CO₂²¹⁺ as a scalene triangle: a lower bound from the local energy, built term by term

An electron moves around these fixed nuclei, with positions (x, y, z) in bohr:
  1: charge 6 at (−0.389, 0.036, 0)
  2: charge 8 at (0.021, 0.323, 0)
  3: charge 8 at (0.143, −0.337, 0)
E is the ground-state energy. In atomic units, without the constant repulsion between the nuclei, H = −∇²/2 + V, where V is the sum over the nuclei of −(charge)/(distance from the nucleus). Write Δ for ∇².
A variational calculation with many Gaussians gives E ≈ −57.393 (computed). The task is to prove a lower bound without a basis set.

Terms that are alike share a coefficient, and are written as sums:
  Σ is over all the nuclei
  Σ_A is over nucleus 1
  Σ_B is over nucleus 2
  Σ_C is over nucleus 3
  Σ_K is over the pair (1, 2), 0.50 apart
  Σ_L is over the pair (1, 3), 0.65 apart
  Σ_M is over the pair (2, 3), 0.67 apart
  Σ_T is over the triple (1, 2, 3)
Inside a sum, a, b and d are the electron's distances from the first, second and third nucleus. So |∇a| = 1 and Δa = 2/a, and c = ∇a·∇b is the cosine of the angle between the directions to the two nuclei. Also r² = x² + y² + z².

The local energy of φ = exp(−S) is
  W = Hφ/φ = V + ΔS/2 − |∇S|²/2.
For any state ψ, integration by parts gives ⟨ψ|H − W|ψ⟩ = ∫|∇ψ − ψ∇φ/φ|²/2 ≥ 0, so E ≥ inf W (Barta's inequality). Here S must be finite inside the region. It may have cusps, but no kink across a surface, which would add a delta function to W. W is concave in the coefficients of S, so optimizing them is a convex problem with one constraint for each configuration, and only a few constraints are active. Adding a multiple of f to S changes W at the rate Δf/2 − ∇S·∇f. It can raise the best bound by at most its coefficient times the sum of these rates, weighted by the active constraints' Lagrange multipliers. Limits are for ε → 0⁺. Where W diverges, the constraint is that its leading coefficient is not negative, and the rates are those of that coefficient. The rates use the printed coefficients. Multipliers and optimized values are only computed. The multipliers add up to 1, apart from those where W diverges, and negligible ones are left out. “Proved” means that W ≥ the bound was verified for all configurations by interval arithmetic on boxes, with 1/r as a coordinate far away, and with each pole bounded through its coefficient. Proved bounds are rounded down, and the gaps and their percentages come from the bounds and E as printed.

Start with S = α Σ_A(a) + β Σ_B(a) + γ Σ_C(a), a product of orbitals on all the nuclei. W's poles at the nuclei must not be negative, so α ≥ 6, β ≥ 8 and γ ≥ 8. But far away all the ∇a are parallel, so |∇S|² tends to at least 484, and the best bound is only −242. S needs each cusp only near its own nucleus.

Each new term comes from a scan of simple ones, with additive constants sized from the variational calculation. Every candidate in turn is added, with all the coefficients roughly optimized, and one is picked by how close its bound comes to the computed E, with a penalty for a long formula. The other candidates shown are sampled afterwards, favouring those that gain, but leaving out any that beat it or nearly tie. Pairs of the candidates shown are tried too, though some may be skipped. A pair is kept only if it looks clearly better than those tried that include the term picked and have no tiny coefficient. The search also tries dropping a term that it added earlier, or changing any additive constant in it. These tries are reported only when they are adopted.

Round 1. About 320 candidates are tried for a term δf, including these:
  f = Σ_B(√(0.1 + a²)), Δf = Σ_B(3/√(0.1 + a²) − a²/((0.1 + a²)√(0.1 + a²))).
  f = ln(Σ(a)), for which, with m for the sum, ∇m = Σ((1)∇a), Δm = Σ(2/a) and Δf = Δm/m − |∇m|²/m².
  f = Σ_B(a²/(0.5 + a)), Δf = Σ_B(6/(0.5 + a) − 6a/(0.5 + a)² + 2a²/(0.5 + a)³).
  f = x²y²/(0.01 + r²)², Δf = 2x²/(0.01 + r²)² + 2y²/(0.01 + r²)² − 44x²y²/(0.01 + r²)³ + 24r²x²y²/(0.01 + r²)⁴.
  f = ln(Σ_A(exp(−4a)) + 2 Σ_B(exp(−4a)) + Σ_C(exp(−4a))).
  f = ln(Σ_A(exp(−10a)) + 2 Σ_B(exp(−10a)) + Σ_C(exp(−10a))).
  f = Σ_L(a/(a + b)), Δf = Σ_L(2/(a(a + b)) − 2(2 + c)/(a + b)² − 2a/(b(a + b)²) + 4a(1 + c)/(a + b)³).
With all the coefficients optimized again:
  f | best δ | bound
  Σ_B(√(0.1 + a²)) | −1.8 | −205.4
  ln(Σ(a)) | 3.2 | −212.1
  Σ_B(a²/(0.5 + a)) | −1.8 | −205.4
  x²y²/(0.01 + r²)² | no gain (meaning under about 1% of what is left to gain)
  ln(Σ_A(exp(−4a)) + 2 Σ_B(exp(−4a)) + Σ_C(exp(−4a))) | −2.5 | −60.3
  ln(Σ_A(exp(−10a)) + 2 Σ_B(exp(−10a)) + Σ_C(exp(−10a))) | −0.69 | −67.8
  Σ_L(a/(a + b)) | no gain
Keep ln(Σ_A(exp(−4a)) + 2 Σ_B(exp(−4a)) + Σ_C(exp(−4a))), so that S = α Σ_A(a) + β Σ_B(a) + γ Σ_C(a) + δ ln(Σ_A(exp(−4a)) + 2 Σ_B(exp(−4a)) + Σ_C(exp(−4a))).
With δ = −2.5, γ = 0.2, β = −0.66 and α = −0.2, E ≥ −60.4 is proved, which leaves a gap of 3.0 to the computed E.
At the optimum, the active constraints are:
  (1) (0.145, −0.313, 0.109), 0.11 from nucleus 3: multiplier 0.8
  (2) (−0.09, 0.4, 0.02), 0.14 from nucleus 2: multiplier 0.2

Round 2. About 320 candidates are tried for a term ηf, including these:
  f = ln(Σ(exp(−6a))), for which, with m for the sum, ∇m = Σ((−6 exp(−6a))∇a), Δm = Σ((36 − 12/a) exp(−6a)) and Δf = Δm/m − |∇m|²/m².
  f = Σ_A(a²/(0.5 + a)), Δf = Σ_A(6/(0.5 + a) − 6a/(0.5 + a)² + 2a²/(0.5 + a)³).
  f = ln(Σ_A(exp(−6a)) + 2 Σ_B(exp(−6a)) + Σ_C(exp(−6a))).
  f = ln(0.1 Σ_A(exp(−6a)) + Σ_B(exp(−6a)) + Σ_C(exp(−6a))).
  f = ln(5 Σ_A(exp(−6a)) + Σ_B(exp(−6a)) + Σ_C(exp(−6a))).
One more from the sample is left out, because its weighted sum of rates is unreliable.
With all the coefficients optimized again:
  f | rates at (1), (2) | weighted sum | best η | bound
  ln(Σ(exp(−6a))) | −4.9, 8.4 | −2.2 | −0.38 | −59.82
  Σ_A(a²/(0.5 + a)) | −0.10, 1.4 | 0.2 | 1.5 | −60.11
  ln(Σ_A(exp(−6a)) + 2 Σ_B(exp(−6a)) + Σ_C(exp(−6a))) | −3.7, 7.2 | −1.5 | −0.61 | −59.29
  ln(0.1 Σ_A(exp(−6a)) + Σ_B(exp(−6a)) + Σ_C(exp(−6a))) | −6.2, 6.6 | −3.6 | −0.50 | −58.87
  ln(5 Σ_A(exp(−6a)) + Σ_B(exp(−6a)) + Σ_C(exp(−6a))) | −0.70, 9.4 | 1.3 | 0.083 | −60.27
Keep ln(0.1 Σ_A(exp(−6a)) + Σ_B(exp(−6a)) + Σ_C(exp(−6a))), so that S = α Σ_A(a) + β Σ_B(a) + γ Σ_C(a) + δ ln(Σ_A(exp(−4a)) + 2 Σ_B(exp(−4a)) + Σ_C(exp(−4a))) + η ln(0.1 Σ_A(exp(−6a)) + Σ_B(exp(−6a)) + Σ_C(exp(−6a))).
With η = −0.5, δ = −1.51, γ = 0.18, β = −0.3 and α = 0.1, E ≥ −58.91 is proved, which leaves a gap of 1.5.
At the optimum, the active constraints are:
  (1) (−0.02, 0.19, 0.16), 0.21 from nucleus 2: multiplier 0.63
  (2) (0.01, 0.4, 0), 0.078 from nucleus 2: multiplier 0.26
  (3) (0.21, −0.31, 0), 0.072 from nucleus 3: multiplier 0.06
  (4) (−0.38, 0.06, 0.13), 0.13 from nucleus 1: multiplier 0.05

Round 3. About 320 candidates are tried for a term ζf, including these:
  f = 1/(0.03 + r²), Δf = 8r²/(0.03 + r²)³ − 6/(0.03 + r²)².
  f = ln(Σ(exp(−4a))), for which, with m for the sum, ∇m = Σ((−4 exp(−4a))∇a), Δm = Σ((16 − 8/a) exp(−4a)) and Δf = Δm/m − |∇m|²/m².
  f = ln(Σ(1/(1 + a))), for which, with m for the sum, ∇m = Σ((−1/(1 + a)²)∇a), Δm = Σ(2/(1 + a)³ − 2/(a(1 + a)²)) and Δf = Δm/m − |∇m|²/m².
  f = Σ_T(abd/(a + b + d)³).
  f = Σ_K(ab/(0.05 + a + b)), Δf = Σ_K(2a/(b(0.05 + a + b)) + 2b/(a(0.05 + a + b)) + 2c/(0.05 + a + b) − 2a(2 + c)/(0.05 + a + b)² − 2b(2 + c)/(0.05 + a + b)² + 4ab(1 + c)/(0.05 + a + b)³).
  f = y/√(0.1 + r²), Δf = 3r²y/((0.1 + r²)²√(0.1 + r²)) − 5y/((0.1 + r²)√(0.1 + r²)).
  f = Σ_K(ab/(0.2 + a + b)), Δf = Σ_K(2a/(b(0.2 + a + b)) + 2b/(a(0.2 + a + b)) + 2c/(0.2 + a + b) − 2a(2 + c)/(0.2 + a + b)² − 2b(2 + c)/(0.2 + a + b)² + 4ab(1 + c)/(0.2 + a + b)³).
With all the coefficients optimized again:
  f | rates at (1), (2), (3), (4) | weighted sum | best ζ | bound
  1/(0.03 + r²) | 56, 200, 81, 110 | 98 | no gain
  ln(Σ(exp(−4a))) | 5.9, −9.1, −17, −0.94 | 0.28 | no gain
  ln(Σ(1/(1 + a))) | 0.11, 0.53, −1.4, 0.42 | 0.14 | 2.3 | −58.67
  Σ_T(abd/(a + b + d)³) | −0.45, 0.22, 0.47, −0.057 | −0.20 | −1.4 | −58.69
  Σ_K(ab/(0.05 + a + b)) | −1.4, 2.0, −0.83, 0.12 | −0.41 | −0.42 | −58.77
  y/√(0.1 + r²) | 2.9, −11, −2.6, −0.052 | −1.2 | −0.12 | −58.79
  Σ_K(ab/(0.2 + a + b)) | −1.1, 1.8, −0.81, 0.20 | −0.26 | −0.49 | −58.80
Keep ln(Σ(1/(1 + a))), so that S = α Σ_A(a) + β Σ_B(a) + γ Σ_C(a) + δ ln(Σ_A(exp(−4a)) + 2 Σ_B(exp(−4a)) + Σ_C(exp(−4a))) + η ln(0.1 Σ_A(exp(−6a)) + Σ_B(exp(−6a)) + Σ_C(exp(−6a))) + ζ ln(Σ(1/(1 + a))).
With ζ = 2.3, η = −0.45, δ = −1.8, γ = 0.57, β = −0.11 and α = 0.47, E ≥ −58.7 is proved, which leaves a gap of 1.3.
At the optimum, the active constraints are:
  (1) (−0.05, 0.15, 0.18), 0.26 from nucleus 2: multiplier 0.662
  (2) (0.006, 0.393, 0), 0.072 from nucleus 2: multiplier 0.24
  (3) (0.204, −0.301, 0), 0.071 from nucleus 3: multiplier 0.09
  (4) (0.5/ε, −0.8/ε, 0.1/ε), far away: multiplier 0.008

Round 4. About 310 candidates are tried for a term κf, including these:
  f = Σ_M(1/(a + b)), Δf = Σ_M(−2/(a(a + b)²) − 2/(b(a + b)²) + 4(1 + c)/(a + b)³).
  f = Σ_M(a/(a + b)), Δf = Σ_M(2/(a(a + b)) − 2(2 + c)/(a + b)² − 2a/(b(a + b)²) + 4a(1 + c)/(a + b)³).
  f = Σ_L(1/(a + b)), Δf = Σ_L(−2/(a(a + b)²) − 2/(b(a + b)²) + 4(1 + c)/(a + b)³).
  f = ln(Σ_A(exp(−6a)) + Σ_B(exp(−6a)) + 0.03 Σ_C(exp(−6a))).
  f = ln(Σ(exp(−6a))).
  f = ln(Σ(1/(0.1 + a)²)), for which, with m for the sum, ∇m = Σ((−2/(0.1 + a)³)∇a), Δm = Σ(6/(0.1 + a)⁴ − 4/(a(0.1 + a)³)) and Δf = Δm/m − |∇m|²/m².
With all the coefficients optimized again:
  f | rates at (1), (2), (3), (4) | weighted sum | best κ | bound
  Σ_M(1/(a + b)) | 2.7, 11, −12, 0 | 3.3 | 0.042 | −58.55
  Σ_M(a/(a + b)) | −3.0, 4.1, −6.2, 0 | −1.6 | −0.087 | −58.60
  Σ_L(1/(a + b)) | −1.5, 7.9, 2.4, 0 | 1.1 | 0.033 | −58.65
  ln(Σ_A(exp(−6a)) + Σ_B(exp(−6a)) + 0.03 Σ_C(exp(−6a))) | 14, −27, −3.2, 65 | 3.0 | 0.18 | −58.41
  ln(Σ(exp(−6a))) | 14.6, −25.8, −33.1, 65.0 | 1.0 | 0.037 | −58.65
  ln(Σ(1/(0.1 + a)²)) | 16, −17, −28, 0 | 4.0 | no gain
Keep ln(Σ_A(exp(−6a)) + Σ_B(exp(−6a)) + 0.03 Σ_C(exp(−6a))), so that S = α Σ_A(a) + β Σ_B(a) + γ Σ_C(a) + δ ln(Σ_A(exp(−4a)) + 2 Σ_B(exp(−4a)) + Σ_C(exp(−4a))) + η ln(0.1 Σ_A(exp(−6a)) + Σ_B(exp(−6a)) + Σ_C(exp(−6a))) + ζ ln(Σ(1/(1 + a))) + κ ln(Σ_A(exp(−6a)) + Σ_B(exp(−6a)) + 0.03 Σ_C(exp(−6a))).
With κ = 0.19, ζ = 2.4, η = −0.25, δ = −2.32, γ = 0.46, β = 0.28 and α = 0.43, E ≥ −58.45 is proved, which leaves a gap of 1.1.
At the optimum, the active constraints are:
  (1) (0.006, 0.243, 0.162), 0.18 from nucleus 2: multiplier 0.747
  (2) (0.015, 0.374, 0), 0.051 from nucleus 2: multiplier 0.16
  (3) (−0.38, 0.03, 0.1), 0.10 from nucleus 1: multiplier 0.07
  (4) (0.5/ε, −0.8/ε, 0.1/ε), far away: multiplier 0.02
  (5) (0, −0.36, 0), 0.14 from nucleus 3: multiplier 0.003
  (6) (0.143 + ε, −0.337, 0), on nucleus 3: εW → γ − 3.3δ − 5.88η − 0.454ζ − 2.64κ − 8 (to three digits), multiplier 0.16

Round 5. About 300 candidates are tried for a term νf, including these:
  f = ln(Σ_A(exp(−4a)) + Σ_B(exp(−4a)) + 2 Σ_C(exp(−4a))).
  f = 1/Σ(a), for which, with m for the sum, ∇m = Σ((1)∇a), Δm = Σ(2/a) and Δf = 2|∇m|²/m³ − Δm/m².
  f = Σ_M(1/(0.1 + ab)), Δf = Σ_M(−2a/(b(0.1 + ab)²) − 2b/(a(0.1 + ab)²) − 2c/(0.1 + ab)² + 2a²/(0.1 + ab)³ + 2b²/(0.1 + ab)³ + 4abc/(0.1 + ab)³).
  f = ln(Σ_A(exp(−4a)) + Σ_B(exp(−4a)) + 1.5 Σ_C(exp(−4a))).
The rates are left out, because not all their weighted sums are reliable.
With all the coefficients optimized again:
  f | best ν | bound
  ln(Σ_A(exp(−4a)) + Σ_B(exp(−4a)) + 2 Σ_C(exp(−4a))) | 0.19 | −58.35
  1/Σ(a) | 0.15 | −58.22
  Σ_M(1/(0.1 + ab)) | no gain
  ln(Σ_A(exp(−4a)) + Σ_B(exp(−4a)) + 1.5 Σ_C(exp(−4a))) | 0.28 | −58.32
Keep 1/Σ(a), so that S = α Σ_A(a) + β Σ_B(a) + γ Σ_C(a) + δ ln(Σ_A(exp(−4a)) + 2 Σ_B(exp(−4a)) + Σ_C(exp(−4a))) + η ln(0.1 Σ_A(exp(−6a)) + Σ_B(exp(−6a)) + Σ_C(exp(−6a))) + ζ ln(Σ(1/(1 + a))) + κ ln(Σ_A(exp(−6a)) + Σ_B(exp(−6a)) + 0.03 Σ_C(exp(−6a))) + ν/Σ(a).
With ν = 0.15, κ = 0.19, ζ = 1.9, η = −0.23, δ = −2.31, γ = 0.49, β = 0.32 and α = 0.46, E ≥ −58.27 is proved, which leaves a gap of 0.88.
At the optimum, the active constraints with the largest multipliers, apart from those where W diverges, are:
  (1) (0.027, 0.265, 0.162), 0.17 from nucleus 2: multiplier 0.34
  (2) (0.016, 0.415, 0), 0.092 from nucleus 2: multiplier 0.3
  (3) (0, 0.17, 0), 0.15 from nucleus 2: multiplier 0.18
  (4) (−0.17, 0.01, 0), 0.22 from nucleus 1: multiplier 0.14

Round 6. About 300 candidates are tried for a term τf, including these:
  f = ln(2 Σ_A(exp(−15a)) + Σ_B(exp(−15a)) + Σ_C(exp(−15a))).
  f = Σ_L((a − b)⁴), Δf = Σ_L(8(a − b)³/a − 8(a − b)³/b + 24(1 − c)(a − b)²).
  f = ln(Σ_A(exp(−4a)) + 0.1 Σ_B(exp(−4a)) + Σ_C(exp(−4a))).
  f = Σ_T(ln(a² + b² + d²)).
  f = ln(5 Σ_A(exp(−6a)) + Σ_B(exp(−6a)) + Σ_C(exp(−6a))).
  f = ln(Σ_A(exp(−6a)) + 0.03 Σ_B(exp(−6a)) + Σ_C(exp(−6a))).
  f = y²/(0.03 + r²)², Δf = 2/(0.03 + r²)² − 28y²/(0.03 + r²)³ + 24r²y²/(0.03 + r²)⁴.
With all the coefficients optimized again:
  f | best τ | bound
  ln(2 Σ_A(exp(−15a)) + Σ_B(exp(−15a)) + Σ_C(exp(−15a))) | −0.0028 | −58.20
  Σ_L((a − b)⁴) | no gain
  ln(Σ_A(exp(−4a)) + 0.1 Σ_B(exp(−4a)) + Σ_C(exp(−4a))) | 0.16 | −58.06
  Σ_T(ln(a² + b² + d²)) | 0.040 | −58.14
  ln(5 Σ_A(exp(−6a)) + Σ_B(exp(−6a)) + Σ_C(exp(−6a))) | 0.038 | −58.21
  ln(Σ_A(exp(−6a)) + 0.03 Σ_B(exp(−6a)) + Σ_C(exp(−6a))) | 0.069 | −58.04
  y²/(0.03 + r²)² | no gain
Keep ln(Σ_A(exp(−6a)) + 0.03 Σ_B(exp(−6a)) + Σ_C(exp(−6a))), so that S = α Σ_A(a) + β Σ_B(a) + γ Σ_C(a) + δ ln(Σ_A(exp(−4a)) + 2 Σ_B(exp(−4a)) + Σ_C(exp(−4a))) + η ln(0.1 Σ_A(exp(−6a)) + Σ_B(exp(−6a)) + Σ_C(exp(−6a))) + ζ ln(Σ(1/(1 + a))) + κ ln(Σ_A(exp(−6a)) + Σ_B(exp(−6a)) + 0.03 Σ_C(exp(−6a))) + ν/Σ(a) + τ ln(Σ_A(exp(−6a)) + 0.03 Σ_B(exp(−6a)) + Σ_C(exp(−6a))).
With τ = 0.07, ν = 0.14, κ = 0.25, ζ = 1.96, η = −0.15, δ = −2.62, γ = 0.54, β = 0.15 and α = 0.625, E ≥ −58.07 is proved, which leaves a gap of 0.68.

In all, S = 0.625 Σ_A(a) + 0.15 Σ_B(a) + 0.54 Σ_C(a) − 2.62 ln(Σ_A(exp(−4a)) + 2 Σ_B(exp(−4a)) + Σ_C(exp(−4a))) − 0.15 ln(0.1 Σ_A(exp(−6a)) + Σ_B(exp(−6a)) + Σ_C(exp(−6a))) + 1.96 ln(Σ(1/(1 + a))) + 0.25 ln(Σ_A(exp(−6a)) + Σ_B(exp(−6a)) + 0.03 Σ_C(exp(−6a))) + 0.14/Σ(a) + 0.07 ln(Σ_A(exp(−6a)) + 0.03 Σ_B(exp(−6a)) + Σ_C(exp(−6a)))
gives E ≥ −58.07. The gap is 1.2% of the binding energy, −E.